12 repelling beads joined by 14 springs

Classical beads a to l move in three dimensions. Each of the springs ab, al, bc, cd, ck, de, dl, ef, fg, fj, gh, hi, ij, jk has the energy r²/2, and each of the 66 pairs of beads adds 1/r³, r being their distance. Springs can cross. Enclose the lowest energy E₀.

Bounds are rounded outwards (lower ones down, upper ones up), the best c down, and energies in other dimensions up. Gaps come from the printed bounds.

For any w > 0, 1/r³ ≥ m(w) − wr²/2 with m = (5/2)(w/3)^(3/5), and equality at w = 3/r⁵. Giving each pair a weight w leaves Σ m(w) plus a quadratic form in the positions, with the matrix Ω = L − L(w), where L is the springs' graph Laplacian and L(w) that of the weights. So Ω ⪰ 0 proves E₀ ≥ Σ m(w).

Equal weights. The degrees are 2, 2, 3, 3, 2, 3, 2, 2, 2, 3, 2, 2, and det(λ − L) = λ(λ − 1)²(λ − 2)²(λ − 3)(λ − 4)(λ − 5)(λ² − 4λ + 1)(λ² − 6λ + 7). Its lowest nonzero root, 0.2679, must cover the eigenvalue 12w of L(w), so w = 0.02232 (rounded down) and E₀ ≥ 8.71.

Paths. There are 14, 20, 15, 10, 6, 1 pairs at graph distances D = 1, 2, 3, 4, 5, 6. Try w = c/D⁵. By Cauchy–Schwarz a pair's r² is at most D times the sum of r² along a shortest path, so it loads each spring there by c/D⁴, shared equally among such paths. The loads, divided by c, are
cd fj: 1 + 4/16 + (7/2)/81 + 2/256 + 1/625 = 1.3026
ck de ef jk: 1 + 3/16 + (11/2)/81 + 5/256 + 3/625 + (1/2)/1296 = 1.2801
bc dl fg ij: 1 + 3/16 + 3/81 + 3/256 + 3/625 + (1/2)/1296 = 1.2414
ab al gh hi: 1 + 2/16 + 1/81 + 1/256 + 1/625 + (1/2)/1296 = 1.1432
Loads up to 1 keep Ω ⪰ 0, so c ≈ 0.7677. The unrounded c gives m ≈ 1.1035, 0.1379, 0.0409, 0.0172, 0.0088, 0.0051 and E₀ ≥ 19.05. Testing Ω directly allows c = 0.8282, for 19.93.

Free weights. E is convex in the Gram matrix of the beads, so its minimum in 11 dimensions is easy to find, and its unrounded distances give the best w, here rounded down.
pairs | D | r | w | m
ab al gh hi | 1 | 1.300 | 0.807 | 1.137081
bc dl fg ij | 1 | 1.331 | 0.717 | 1.059202
cd fj | 1 | 1.375 | 0.609 | 0.960368
ck de ef jk | 1 | 1.339 | 0.696 | 1.040478
ac ad fh hj | 2 | 2.188 | 0.0597 | 0.238370
bd cl fi gj | 2 | 2.147 | 0.0657 | 0.252468
bk eg el ik | 2 | 2.519 | 0.0295 | 0.156157
bl gi | 2 | 2.063 | 0.0802 | 0.284559
ce dk ej fk | 2 | 2.274 | 0.0493 | 0.212508
cj df | 2 | 2.451 | 0.0339 | 0.169741
ae ak eh hk | 3 | 3.524 | 0.00552 | 0.057126
be ei gk kl | 3 | 3.378 | 0.00681 | 0.064797
bj ci dg fl | 3 | 3.752 | 0.00403 | 0.047299
cf dj | 3 | 2.810 | 0.0171 | 0.112581
ek | 3 | 2.456 | 0.0335 | 0.168537
af aj ch dh | 4 | 4.580 | 0.00148 | 0.025931
bf cg di jl | 4 | 4.113 | 0.00254 | 0.035856
bi gl | 4 | 5.023 | 0.000938 | 0.019724
ag ai bh hl | 5 | 5.905 | 0.000417 | 0.012127
bg il | 5 | 5.430 | 0.000635 | 0.015607
ah | 6 | 6.606 | 0.000238 | 0.008662
Ω has the diagonal 0.252, 0.285, 0.744, 0.744, 0.392, 0.744, 0.285, 0.252, 0.285, 0.744, 0.392, 0.285, and exact elimination finds only the positive pivots 0.252, 0.137, 0.320, 0.498, 0.231, 0.389, 0.126, 0.06, 0.09, 0.008, 0.001. So E₀ ≥ 20.659. Weights of 14 digits (0.01 s) give 20.671997, and with the best of 150 descents in 3D,
20.671997 ≤ E₀ ≤ 20.671998.

Relative to the upper bound, the gap is 58% with equal weights, 7.8% with paths, 3.6% with the best c and under 0.0001% with free weights. The relaxed optimum spans 2 dimensions (numerically), with Σx² = 53.0, 9.16 along its principal axes. In a ground state the form ½ Σ Ω_ij x_i·x_j of the 14-digit weights can't exceed their gap, 1×10⁻⁶. Past its lowest 3, the eigenvalues of that Ω exceed 0.043, so the squared distances from a plane sum to at most 5×10⁻⁵. In 1D the best found is 47.856.